Weighted Anderson clusters for the spin-2 Heisenberg J₁–J₂–J₃ chain

Each site n ∈ ℤ has a spin Sₙ of length 2 (ħ = 1), and

H = Σₙ [Sₙ·Sₙ₊₁ + Sₙ·Sₙ₊₂ + Sₙ·Sₙ₊₃].

Bound the ground-state energy per site, e, by sharing each coupling among its copies in a finite cluster, equally and then optimally.

Gaps come from the printed, rounded bounds.

If the translates of K add up to H, then e is at least K's lowest level. All bounds are verified and rounded outwards. On S₁…S₄, equal shares give

K = (1/3) (S₁·S₂ + S₂·S₃ + S₃·S₄) + (1/2) (S₁·S₃ + S₂·S₄) + S₁·S₄.

The lowest sectors of K begin at −9.074 for total spin 0 (5 multiplets), −8.678 for 1 (12), −7.878 for 2 (16) and −6.647 for 3 (17). So e ≥ −9.074.

The lowest multiplet has ⟨S₁·S₂⟩ = 3.84, ⟨S₂·S₃⟩ = −5.38 and ⟨S₃·S₄⟩ = 3.84. To first order, moving part of a positive coupling to a copy with a higher mean raises the level. Optimizing and rounding gives

K = 0.45 S₁·S₂ + 0.1 S₂·S₃ + 0.45 S₃·S₄ + 0.5 S₁·S₃ + 0.5 S₂·S₄ + S₁·S₄.

The lowest sectors of K begin at −6.922 for total spin 0, −7.082 for 1, −7.4084 for 2 and −7.002 for 3. So e ≥ −7.409. This cluster's −7.275 in the table below uses the shares before rounding.

Matrix-product states of bond dimension χ give e ≤ −4.431 (χ = 2), −4.788 (χ = 4), −5.013 (χ = 8), −5.843 (χ = 16), −5.952 (χ = 32) and −5.982 (χ = 48). The table has each cluster's lower bound with equal shares, that level's total spin, and the bound with optimized shares. A gap is the distance to −5.982 as a fraction of |e| ≈ 5.982.

cluster | states | equal shares | total spin | gap | optimized | gap | time
S₁…S₄ | 625 | −9.074 | 0 | 52% | −7.275 | 22% | 0.07 s
S₁…S₅ | 3125 | −7.478 | 0 | 25% | −7.228 | 21% | 0.2 s
S₁…S₆ | 15625 | −7.445 | 1 | 24% | −6.704 | 12% | 1 s

So −6.704 ≤ e ≤ −5.982. The lower bound comes from the row S₁…S₆, by a separate certificate that is not printed. Optimized, S₁…S₄ already beats the −7.445 of six spins with equal shares. On S₁…S₅ optimizing gains 0.250. With the rest kept equal, reweighting Sₙ·Sₙ₊₁ alone recovers 83% of the unrounded gain; Sₙ·Sₙ₊₂ alone, 98%; Sₙ·Sₙ₊₃ alone, under 0.1% (separate gains need not add up).

On S₁…S₆, the rounded shares below, listed from left to right, prove e ≥ −6.708. This cluster's −6.704 in the table above uses the shares before rounding. At the optimum, some state of the lowest level gives all copies of a term one mean. The means are uncertified.

term | copies' means at equal shares | new shares | common mean at the optimum | trial state
Sₙ·Sₙ₊₁ | −0.17, −1.09, 3.93, −1.09, −0.17 | 0.13, 0.13, 0.48, 0.13, 0.13 | 1.026 | 1.034
Sₙ·Sₙ₊₂ | −4.45, −1.67, −1.67, −4.45 | 0.29, 0.21, 0.21, 0.29 | −3.450 | −3.753
Sₙ·Sₙ₊₃ | −4.70, −4.60, −4.70 | 0.44, 0.12, 0.44 | −4.279 | −3.264

With coupling J on Sₙ·Sₙ₊₃, the cluster S₁…S₄ has these rounded best shares. The upper bounds use χ ≤ 16.

J | equal-share bound | shares of Sₙ·Sₙ₊₁ | Sₙ·Sₙ₊₂ | e ≥ | e ≤
0.25 | −6.167 | 0.31, 0.38, 0.31 | 0.5, 0.5 | −6.004 | −4.813
0.5 | −6.537 | 0.375, 0.25, 0.375 | 0.5, 0.5 | −6 | −4.791
1.5 | −11.828 | 0.45, 0.1, 0.45 | 0.5, 0.5 | −9.756 | −7.277
2 | −14.665 | 0.5, 0, 0.5 | 0.5, 0.5 | −12.5 | −9.534